Casimir bounds for Mn₁₅ as a triangle between two hexagons

All 15 sites are Mn³⁺ (s = 2). H = Σ J Sᵢ·Sⱼ over 24 bonds (model values, cm⁻¹):
J = 20 on 1–2, 1–6, 2–3, 3–4, 4–5, 5–6, 7–8, 7–12, 8–9, 9–10, 10–11, 11–12
J = 10 on 1–3, 1–5, 3–5, 7–9, 7–11, 9–11
J = −8 on 2–13, 4–14, 6–15, 8–13, 10–14, 12–15
Bound E₀, the lowest of its 3.1×10¹⁰ energies, by splitting H into solvable pieces.

Bounds, including those in the coupled state's steps, are rounded outwards (lower ones down, upper ones up). Gaps, the slack and its shares come from the printed numbers.

If H is a sum of pieces, E₀ is at least the sum of their lowest eigenvalues. S(A) sums the spins on the sites A, so S(A)² = Σ s(s+1) + 2Σ Sᵢ·Sⱼ. Two such spins of sizes a and b, coupled to c (written a ⊗ b → c), have S(A)·S(B) = [c(c+1) − a(a+1) − b(b+1)]/2. Images are under the 12 symmetries generated by (2 6)(3 5)(8 12)(9 11)(13 15), (1 3)(4 6)(7 9)(10 12)(14 15) and (1 7)(2 8)(3 9)(4 10)(5 11)(6 12).

Minimizing each bond, E₀ ≥ −12×20×2×(2 + 1) − 6×10×2×(2 + 1) − 6×8×2×2 = −1992. That would need S₁·S(2,3,5,6) = −4×6 = −24, below its minimum −18.

A star is a site with some of its neighbours. A linear program shares the couplings among stars:
  5 S₁·S(2,3,5,6) ≥ −5×2×(8 + 1) = −90 [6 images]
  15 S₁·S(2,6) ≥ −15×2×(4 + 1) = −150; likewise S₃·S(2,4), S₅·S(4,6), S₇·S(8,12), S₉·S(8,10) and S₁₁·S(10,12)
  −8 S₂·S₁₃ ≥ −8×2×2 = −32; likewise S₄·S₁₄, S₆·S₁₅, S₈·S₁₃, S₁₀·S₁₄ and S₁₂·S₁₅
Pairs in several pieces get their full J: 15 + 5 = 20 on 1–2; 2×5 = 10 on 1–3 (and pairs equivalent by symmetry). So E₀ ≥ −6×90 − 6×150 − 6×32 = −1632. No weights do better: ⟨Sᵢ·Sⱼ⟩ = −5 on 1–2, 1–6, 2–3, 3–4, 4–5, 5–6, 7–8, 7–12, 8–9, 9–10, 10–11, 11–12; −4 on 1–3, 1–5, 3–5, 7–9, 7–11, 9–11; 4 on 2–13, 4–14, 6–15, 8–13, 10–14, 12–15 obeys all such inequalities at this energy. But it makes S(1,2,3)² = 18 + 2×(−2×5 − 4) = −10, below its minimum 0.

Adding triangles:
  10 S₁·S(2,6) ≥ −10×2×(4 + 1) = −100; likewise S₃·S(2,4), S₅·S(4,6), S₇·S(8,12), S₉·S(8,10) and S₁₁·S(10,12)
  5 S(1,2,3)² ≥ 0; likewise S(1,5,6)², S(3,4,5)², S(7,8,9)², S(7,11,12)² and S(9,10,11)²
  −8 S₂·S₁₃ ≥ −8×2×2 = −32; likewise S₄·S₁₄, S₆·S₁₅, S₈·S₁₃, S₁₀·S₁₄ and S₁₂·S₁₅
Pairs in several pieces get their full J: 2×10 = 20 on 1–2 (and pairs equivalent by symmetry). Subtract the squares' s(s+1) terms, 90×6 = 540. So E₀ ≥ −6×100 − 6×32 − 540 = −1332. Bicliques such as S(1,3)·S(2,5) gain nothing.

S(A)², S(B)² and S(A)·S(B) commute, so mixed pieces are solvable too, bonded or not:
  20 S₂·S(1,3) + 5 S(1,3)² is least at 2 ⊗ 4 → 2: 20×(−10) + 5×20 = −100 [6 images]
  −8 S₂·S₁₃ ≥ −8×2×2 = −32; likewise S₄·S₁₄, S₆·S₁₅, S₈·S₁₃, S₁₀·S₁₄ and S₁₂·S₁₅
Subtract the squares' s(s+1) terms, 60×6 = 360. So E₀ ≥ −6×100 − 6×32 − 360 = −1152.

Any state's mean energy bounds E₀ from above. A collinear state with 2, 4, 6, 8, 10, 12, 13, 14, 15 down frustrates 1–3, 1–5, 3–5, 7–9, 7–11, 9–11 and gives −12×80 − 6×32 + 6×40 = −912. In a coupled state Sᵢ acts as gᵢS(A) (projection theorem), with g = 1 at first. Joining A to B adds the energy K times the product S(A)·S(B), where K = Σ J gᵢgⱼ over the bonds between them:
  Align S(1,3) to 4: g = 1/2, inner bonds 10×4 = 40.
  Align S(4,6) to 4: g = 1/2.
  Align S(7,9) to 4: g = 1/2, inner bonds 10×4 = 40.
  Align S(10,12) to 4: g = 1/2.
  Align S(13,14) to 4: g = 1/2.
  S(4,6) with S₅, 4 ⊗ 2 → 2: product (6 − 20 − 6)/2 = −10, K = 2×20×(1/2) = 20, energy −200; g scales by (20 − 10)/6 = 5/3 and −2/3.
  S(1,3) with S₂, 4 ⊗ 2 → 2: product (6 − 20 − 6)/2 = −10, K = 2×20×(1/2) = 20, energy −200; g scales by (20 − 10)/6 = 5/3 and −2/3.
  S(4,5,6) with S(13,14), 2 ⊗ 4 → 6: product (42 − 6 − 20)/2 = 8, K = −8×(1/2)×(5/6) = −10/3, energy −80/3; g scales by (6 + 8)/42 = 1/3 and 2/3.
  S(1,2,3) with S(4,5,6,13,14), 2 ⊗ 6 → 4: product (20 − 6 − 42)/2 = −14, K = 2×10×(−2/9)×(5/6) + 2×20×(5/18)×(5/6) − 8×(−2/3)×(1/3) = 22/3, energy −308/3; g scales by (6 − 14)/20 = −2/5 and 7/5.
  S(10,12) with S₁₁, 4 ⊗ 2 → 2: product (6 − 20 − 6)/2 = −10, K = 2×20×(1/2) = 20, energy −200; g scales by (20 − 10)/6 = 5/3 and −2/3.
  S(7,9) with S₈, 4 ⊗ 2 → 2: product (6 − 20 − 6)/2 = −10, K = 2×20×(1/2) = 20, energy −200; g scales by (20 − 10)/6 = 5/3 and −2/3.
  S(1…6,13,14) with S(10,11,12), 4 ⊗ 2 → 6: product (42 − 20 − 6)/2 = 8, K = −8×(7/15)×(5/6) = −28/9, energy −224/9; g scales by (20 + 8)/42 = 2/3 and 1/3.
  S(1…6,10…14) with S(7,8,9), 6 ⊗ 2 → 4: product (20 − 42 − 6)/2 = −14, K = 2×20×(5/18)×(5/6) + 2×10×(−2/9)×(5/6) − 8×(−2/3)×(14/45) = 974/135, energy < −101.0; g scales by (42 − 14)/20 = 7/5 and −2/5.
  S(1…14) with S₁₅, 4 ⊗ 2 → 6: product (42 − 20 − 6)/2 = 8, K = −8×(49/135) − 8×(7/18) = −812/135, energy −6496/135.
So E₀ ≤ 2×40 − 4×200 − 80/3 − 308/3 − 224/9 − 101.0 − 6496/135 < −1023.3, with S = 6.

method | certified E₀ | relative gap to −1095.2
24 bonds | ≥ −1992.0 | 82%
+ 93 stars | ≥ −1632.0 | 49%
+ 8 triangles | ≥ −1332.0 | 22%
+ 6 bicliques | ≥ −1332.0 | 22%
12 pieces as above | ≥ −1152.0 | 5.2%
SDP, ⟨O†O⟩ ≥ 0 for O linear in the spins (15 moments, <0.1 s) | ≥ −1368.1 | 25%
SDP, O quadratic (547 moments, 0.7 s) | ≥ −1104.3 | 0.83%
collinear | ≤ −912.0 | 17%
coupled | ≤ −1023.3 | 6.6%
matrix-product state (80 multiplets kept, S = 6, 8 s) | ≤ −1095.2 | 0

Uncertified ⟨Sᵢ·Sⱼ⟩, averaged over images, in the matrix-product state (coupled state in brackets): −4.67 (−4.41) on 1–2, 3.25 (3.06) on 1–3, 3.54 (3.08) on 2–13. The last split's slack, −1095.2 + 1152 = 56.8, divides among its pieces by how far their means in that state (from unrounded correlations) exceed their minima:
piece | mean | minimum | share with images
20 S₂·S(1,3) + 5 S(1,3)² | −94.22 | −100 | 61%
−8 S₂·S₁₃ | −28.3 | −32 | 39%